A one-dimensional complex ABCD with contact forces

The real line holds one particle A of mass 1 and charge −1, one particle B of mass 1 and charge 1, one particle C of mass 4 and charge 1 and one particle D of mass 4 and charge −1. H = Σpᵢ²/2mᵢ + Σgᵢⱼδ(xᵢ − xⱼ) over six pairs (ħ = 1), with the charges' products g(AB) = −1, g(AC) = −1, g(AD) = 1, g(BC) = 1, g(BD) = −1 and g(CD) = −1. Is ABCD stable, and where is the bottom E of its spectrum?

Decimal bounds, including those on the margin of stability, are rounded outwards (lower ones down, upper ones up). Percentages come from the printed bounds.

A pair of reduced mass μ has the cusp exp(−κ|x|), with κ = −μg: κ(AB) = 1 × 1/2 = 1/2, κ(AC) = 1 × 4/5 = 4/5, κ(AD) = −1 × 4/5 = −4/5, κ(BC) = −1 × 4/5 = −4/5, κ(BD) = 1 × 4/5 = 4/5 and κ(CD) = 1 × 2 = 2. So AB is bound at −½ × 1/2 × 1 = −1/4, AC is bound at −½ × 4/5 × 1 = −2/5, BD is bound at −½ × 4/5 × 1 = −2/5 and CD is bound at −½ × 2 × 1 = −1.

Hall–Post: the internal kinetic energy is the sum of the pairs' relative ones with weights (mᵢ + mⱼ)/10, and each weight divides that pair's energy. Dropping the AD and BC repulsion leaves E ≥ −(1/4)/(1/5) − (2/5)/(1/2) − (2/5)/(1/2) − 1/(4/5) = −41/10 = −4.1000.

Barta: E is at least the least Hψ/ψ of any positive ψ. The product ψ of the six cusps cancels every δ, and decays in each gap at the rate a = Σκ of the pairs spanning it. With vᵢ = −∂ᵢ ln ψ/mᵢ, the twelve orderings up to reflection have
ordering | a | v | Hψ/ψ = −Σ½mv²
ABCD | 1/2, 0, 2 | −1/2, 1/2, −1/2, 1/2 | −5/4
ABDC | 1/2, 0, 2 | −1/2, 1/2, −1/2, 1/2 | −5/4
ACBD | 1/2, 9/10, 2 | −1/2, −1/10, −11/10, 1/2 | −5/4
ACDB | 1/2, 9/10, 1/2 | −1/2, −1/10, 1/10, 1/2 | −29/100
ADBC | 1/2, 41/10, 2 | −1/2, −9/10, 21/10, 1/2 | −89/20
ADCB | 1/2, 41/10, 1/2 | −1/2, −9/10, 9/10, 1/2 | −349/100
BACD | 1/2, 0, 2 | −1/2, 1/2, −1/2, 1/2 | −5/4
BADC | 1/2, 0, 2 | −1/2, 1/2, −1/2, 1/2 | −5/4
BCAD | 1/2, 41/10, 2 | −1/2, −9/10, 21/10, 1/2 | −89/20
BDAC | 1/2, 9/10, 2 | −1/2, −1/10, −11/10, 1/2 | −5/4
CABD | 2, 9/10, 2 | −1/2, 11/10, −11/10, 1/2 | −221/100
CBAD | 2, 41/10, 2 | −1/2, −21/10, 21/10, 1/2 | −541/100
The least value, in CBAD, proves E ≥ −541/100 = −5.4100. The rate between AB and CD is 0, so ψ is not normalizable and is no trial state.

The v need not be a gradient. Squaring ∂ᵢ + mᵢvᵢ proves E ≥ −max Σ½mv² whenever the separation speeds of two neighbours, before and after their exchange, add up to at least −2g: 2 for AB, 2 for AC, −2 for AD, −2 for BC, 2 for BD and 2 for CD. The optimum rounds to this, with v reversed and negated in mirror images.
ordering | v | Σ½mv²
ABCD | −0.78, 0.62, −0.5, 0.53 | 1.5582
ABDC | −0.95, −0.35, −0.32, 0.65 | 1.5623
ACBD | −1.14, 0, −0.88, 0.51 | 1.5572
ACDB | −0.99, −0.38, 0.38, 0.99 | 1.5577
ADBC | 0, −0.41, 1.56, 0.01 | 1.5532
ADCB | −0.17, −0.62, 0.62, 0.17 | 1.5665
BACD | −0.95, −0.35, −0.32, 0.65 | 1.5623
BADC | −0.78, 0.62, −0.5, 0.53 | 1.5582
BCAD | 0, −0.41, 1.56, 0.01 | 1.5532
BDAC | −1.14, 0, −0.88, 0.51 | 1.5572
CABD | −0.61, 0.25, −0.25, 0.61 | 1.5509
CBAD | 0, −1.25, 1.25, 0 | 1.5625
In ABCD, for instance, AB has 1.4 + 0.6 = 2 with BACD, BC has −1.12 − 0.88 = −2 with ACBD and CD has 1.03 + 0.97 = 2 with ABDC. Hence E ≥ −1.5665.

For an upper bound, let the rate in a gap depend freely on the two groups that it separates: a = 0.72 for A–BCD, 0.72 for B–ACD, 2.2 for C–ABD, 2.2 for D–ABC, 0.45 for AB–CD, 1.6 for AC–BD and 3.5 for AD–BC.
ordering | probability, rounded to sum to 1 | v | Σ½mv² | contacts Σga
ABCD | 0.1611 | −0.72, 0.27, −0.4375, 0.55 | 1.283 | −0.72 + 0.45 − 2.2 = −2.47
ABDC | 0.1611 | −0.72, 0.27, −0.4375, 0.55 | 1.283 | −0.72 − 0.45 − 2.2 = −3.37
ACBD | 0.0453 | −0.72, −0.22, −0.6, 0.55 | 1.141 | −0.72 + 1.6 − 2.2 = −1.32
ACDB | 0.1385 | −0.72, −0.22, 0.22, 0.72 | 0.7120 | −0.72 − 1.6 − 0.72 = −3.04
ADBC | 0.0207 | −0.72, −0.695, 1.3, 0.55 | 2.675 | 0.72 − 3.5 + 2.2 = −0.58
ADCB | 0.0634 | −0.72, −0.695, 0.695, 0.72 | 2.451 | 0.72 − 3.5 + 0.72 = −2.06
BACD | 0.1611 | −0.72, 0.27, −0.4375, 0.55 | 1.283 | −0.72 − 0.45 − 2.2 = −3.37
BADC | 0.1611 | −0.72, 0.27, −0.4375, 0.55 | 1.283 | −0.72 + 0.45 − 2.2 = −2.47
BCAD | 0.0207 | −0.72, −0.695, 1.3, 0.55 | 2.675 | 0.72 − 3.5 + 2.2 = −0.58
BDAC | 0.0453 | −0.72, −0.22, −0.6, 0.55 | 1.141 | −0.72 + 1.6 − 2.2 = −1.32
CABD | 0.0149 | −0.55, 0.6, −0.6, 0.55 | 1.570 | −2.2 − 1.6 − 2.2 = −6
CBAD | 0.0068 | −0.55, −1.3, 1.3, 0.55 | 2.900 | 2.2 − 3.5 + 2.2 = 0.9
The unrounded entries give E ≤ −1.3218, and sums of 3, 8 and 24 such functions give −1.3299, −1.3535 and −1.3666 (1.3 s).

Against E ≤ −1.3666, relative gaps are 200% for Hall–Post, 296% for Barta and 14% for the unrounded v, whose bound is −1.5585 (30 ms). Dropping the AD repulsion lowers that to −1.941. Dropping the BC repulsion lowers that to −1.941. Uncertified, the optimum's multipliers (and the trial state) give probability 0.138 (0.154) to BACD, 0.138 (0.154) to ABDC and 0.048 (0.142) to ACDB, the trial state's three likeliest orderings, while ⟨δ⟩ is 0.57 (0.50) for AB, 0.51 (0.47) for AC, 0.07 (0.27) for AD, 0.07 (0.27) for BC, 0.51 (0.47) for BD and 1.67 (1.83) for CD.

The same bound on the fragments gives thresholds of −5/4 for AB + CD, at least −1.1393 for A + BCD, at least −1.1393 for B + ACD, −4/5 for AC + BD, at least −0.6348 for C + ABD, at least −0.6348 for D + ABC and 0 for AD + BC. So ABCD is stable, by at least 0.1166 and at most 0.3085, against AB + CD.